Order of two Bloch levels at M in a hexagonal lattice with space group P6/m

A particle in the infinite continuum has H = −∇² + V, with

V = 0.8 C₁ + 0.6 C₂
C₁ = [cos x + cos y + cos(x − y)] cos z
C₂ = [cos(3x − y) + cos(2x − 3y) + cos(x + 2y)] cos z

The coordinates are the phases bᵢ·r of the cell's reciprocal basis, so ∇² = ∂x² + ∂x∂y + ∂y² + 1.5∂z², with energies in units of ħ²b₁²/2m. Reciprocal vectors G = (h, j, l) have integer entries, and |G|² = h² + hj + j² + 1.5l².

At Bloch vector k = (1/2, 0, 0), sector A is even under (x, y, z) → (−x, −y, −z) and (x, y, −z). Sector B is even under (x, y, −z), and odd under (−x, −y, −z). Bound their lowest levels, E_A and E_B, and Δ = E_B − E_A.

Bounds are rounded outwards (lower ones down, upper ones up), and each term in a sum's upper bound is rounded up. Percentages, and bounds on Δ for this V, come from the printed numbers.

Term by term, V ≥ v = −(0.8×3 + 0.6×3) = −4.2.

Sector A has symmetrized waves of kinetic energy 0.25, 0.75, 1.75, …, of which twelve are needed.

function | kinetic energy t | mean square
f₁ = cos(x/2) | 0.25 | 1/2
f₂ = cos(x/2) cos z | 1.75 | 1/4
f₃ = cos(x/2 − y) cos z | 2.25 | 1/4
f₄ = cos(3x/2 − y) cos z | 3.25 | 1/4
f₅ = cos(x/2 + y) cos z | 3.25 | 1/4
f₆ = cos(3x/2) cos z | 3.75 | 1/4
f₇ = cos(5x/2 − y) cos z | 6.25 | 1/4
f₈ = cos(x/2 + 2y) cos z | 6.75 | 1/4
f₉ = cos(3x/2 − 3y) cos z | 8.25 | 1/4
f₁₀ = cos(5x/2 − 3y) cos z | 9.25 | 1/4
f₁₁ = cos(3x/2 + 2y) cos z | 10.75 | 1/4
f₁₂ = cos(7x/2 − y) cos z | 11.25 | 1/4

C₁f₁ = (1/2) f₂ + f₃ + (1/2) f₄ + (1/2) f₅ + (1/2) f₆
C₂f₁ = (1/2) f₇ + (1/2) f₈ + (1/2) f₉ + (1/2) f₁₀ + (1/2) f₁₁ + (1/2) f₁₂
Vf₁ = 0.4 f₂ + 0.8 f₃ + 0.4 f₄ + 0.4 f₅ + 0.4 f₆ + 0.3 f₇ + 0.3 f₈ + 0.3 f₉ + 0.3 f₁₀ + 0.3 f₁₁ + 0.3 f₁₂

So f₁ has energy θ = 0.25, and squared couplings (after normalization) w₂ = 0.4²/2 = 0.08, w₃ = 0.8²/2 = 0.32, w₄ = 0.4²/2 = 0.08, w₅ = 0.4²/2 = 0.08, w₆ = 0.4²/2 = 0.08, w₇ = 0.3²/2 = 0.045, w₈ = 0.3²/2 = 0.045, w₉ = 0.3²/2 = 0.045, w₁₀ = 0.3²/2 = 0.045, w₁₁ = 0.3²/2 = 0.045 and w₁₂ = 0.3²/2 = 0.045. W = V − v is nonnegative with mean 4.2 in f₁, so Cauchy–Schwarz gives W ≥ |Wf₁⟩⟨Wf₁|/⟨f₁, Wf₁⟩ (Aronszajn). This rank-one term lifts the lowest level of −∇² + v from −3.95 to at least E, for any E between that and the next level, −3.45, at which Σ w/(t + v − E) ≤ 4.2²/(E + 3.95) − 4.2. At E = −3.46 the left side is 0.08/1.01 + 0.32/1.51 + 0.16/2.51 + 0.08/3.01 + 0.045/5.51 + 0.045/6.01 + 0.045/7.51 + 0.045/8.51 + 0.045/10.01 + 0.045/10.51 ≤ 0.080 + 0.212 + 0.064 + 0.027 + 0.009 + 0.008 + 0.006 + 0.006 + 0.005 + 0.005 = 0.422 and the right is at least 31.8, so E_A ≥ −3.46. V averages 0 in f₃, so f₁ + u f₃ has energy (0.25 + 0.8 u + 1.125 u²)/(1 + 0.5 u²), and u = −0.37 gives E_A ≤ 0.11.

Sector B starts at t = 0.25, 0.75, 1.75, …, of which eleven are needed.

function | t | mean square
g₁ = sin(x/2) | 0.25 | 1/2
g₂ = sin(x/2) cos z | 1.75 | 1/4
g₃ = sin(3x/2 − y) cos z | 3.25 | 1/4
g₄ = sin(x/2 + y) cos z | 3.25 | 1/4
g₅ = sin(3x/2) cos z | 3.75 | 1/4
g₆ = sin(5x/2 − y) cos z | 6.25 | 1/4
g₇ = sin(x/2 + 2y) cos z | 6.75 | 1/4
g₈ = sin(3x/2 − 3y) cos z | 8.25 | 1/4
g₉ = sin(5x/2 − 3y) cos z | 9.25 | 1/4
g₁₀ = sin(3x/2 + 2y) cos z | 10.75 | 1/4
g₁₁ = sin(7x/2 − y) cos z | 11.25 | 1/4

C₁g₁ = −(1/2) g₂ + (1/2) g₃ + (1/2) g₄ + (1/2) g₅
C₂g₁ = −(1/2) g₆ − (1/2) g₇ − (1/2) g₈ + (1/2) g₉ + (1/2) g₁₀ + (1/2) g₁₁
Vg₁ = −0.4 g₂ + 0.4 g₃ + 0.4 g₄ + 0.4 g₅ − 0.3 g₆ − 0.3 g₇ − 0.3 g₈ + 0.3 g₉ + 0.3 g₁₀ + 0.3 g₁₁

Here θ = 0.25, and w₂ = 0.4²/2 = 0.08, w₃ = 0.4²/2 = 0.08, w₄ = 0.4²/2 = 0.08, w₅ = 0.4²/2 = 0.08, w₆ = 0.3²/2 = 0.045, w₇ = 0.3²/2 = 0.045, w₈ = 0.3²/2 = 0.045, w₉ = 0.3²/2 = 0.045, w₁₀ = 0.3²/2 = 0.045 and w₁₁ = 0.3²/2 = 0.045. Now W has mean 4.2, and E = −3.46 lies between −3.95 and −3.45. The sum is 0.08/1.01 + 0.16/2.51 + 0.08/3.01 + 0.045/5.51 + 0.045/6.01 + 0.045/7.51 + 0.045/8.51 + 0.045/10.01 + 0.045/10.51 ≤ 0.080 + 0.064 + 0.027 + 0.009 + 0.008 + 0.006 + 0.006 + 0.005 + 0.005 = 0.210, against 4.2²/0.49 − 4.2 ≥ 31.8, so E_B ≥ −3.46. V averages 0 in g₂, so g₁ + u g₂ has energy (0.25 − 0.4 u + 0.875 u²)/(1 + 0.5 u²), and u = 0.26 gives E_B ≤ 0.20.

So far −3.57 ≤ Δ ≤ 3.66, which leaves the order open. Now let P project on a sector's n functions of least kinetic energy, listed above or not. Ritz's upper bound ignores the rest. Schur's lower bound keeps the couplings to them, but lowers V to −4.2 among them. Aronszajn's lowers W = V + 4.2 ≥ 0 to WP(PWP)⁻¹PW, and also bounds the second level, which Temple's inequality needs.

sector | n | Ritz (upper) | Schur | Aronszajn | Temple | (upper − best lower)/splitting | time
A | 1 | 0.25 | −3.46 | −3.46 | no bound | 1302% | 4 ms
A | 5 | 0.17 | −2.16 | −2.03 | no bound | 772% | 5 ms
A | 11 | −0.06 | −0.80 | −0.69 | no bound | 221% | 6 ms
A | 26 | −0.150 | −0.234 | −0.225 | −1.012 | 26% | 9 ms
A | 58 | −0.1956 | −0.2019 | −0.2015 | −0.3229 | 2.1% | 17 ms
A | 129 | −0.20033 | −0.20051 | −0.20050 | −0.20692 | 0.060% | 54 ms
A | 251 | −0.2004785 | −0.2004814 | −0.2004814 | −0.2006620 | 0.0010% | 0.2 s
B | 1 | 0.25 | −3.46 | −3.46 | no bound | 1302% | 4 ms
B | 5 | 0.20 | −2.00 | −1.96 | no bound | 758% | 5 ms
B | 11 | 0.15 | −0.61 | −0.56 | no bound | 249% | 6 ms
B | 26 | 0.106 | 0.067 | 0.068 | −0.287 | 13% | 9 ms
B | 58 | 0.08517 | 0.08434 | 0.08435 | 0.06660 | 0.29% | 18 ms
B | 129 | 0.084589 | 0.084550 | 0.084550 | 0.083041 | 0.014% | 52 ms
B | 251 | 0.08455738 | 0.08455664 | 0.08455665 | 0.08451107 | 0.00026% | 0.2 s

Hence 0.28503515 ≤ Δ ≤ 0.28503878, and A is lower. Among all the levels at this k (uncertified), E_A is band 1 and E_B is band 2.

First-order perturbation theory gives Δ = 0, missing the splitting. Second order gives 0.25 − 0.08/1.5 − 0.32/2 − 0.16/3 − 0.08/3.5 − 0.045/6 − 0.045/6.5 − 0.045/8 − 0.045/9 − 0.045/10.5 − 0.045/11 ≈ −0.0729485 for A, which is provably too high, by about 45% of |Δ|. For B it gives 0.25 − 0.08/1.5 − 0.16/3 − 0.08/3.5 − 0.045/6 − 0.045/6.5 − 0.045/8 − 0.045/9 − 0.045/10.5 − 0.045/11 ≈ 0.0870515, which is provably too high, by about 0.88% of |Δ|.

With λV in place of V, the two unrounded second-order sums predict Δ ≈ 0.16 λ².

λ | predicted | certified Δ
−1 | 0.160 | [0.285, 0.286]
0.25 | 0.0100 | [0.0104, 0.0105]
0.5 | 0.0400 | [0.0476, 0.0477]
1 | 0.160 | [0.285, 0.286]
2 | 0.640 | [1.47, 1.48]
4 | 2.56 | [4.65, 4.67]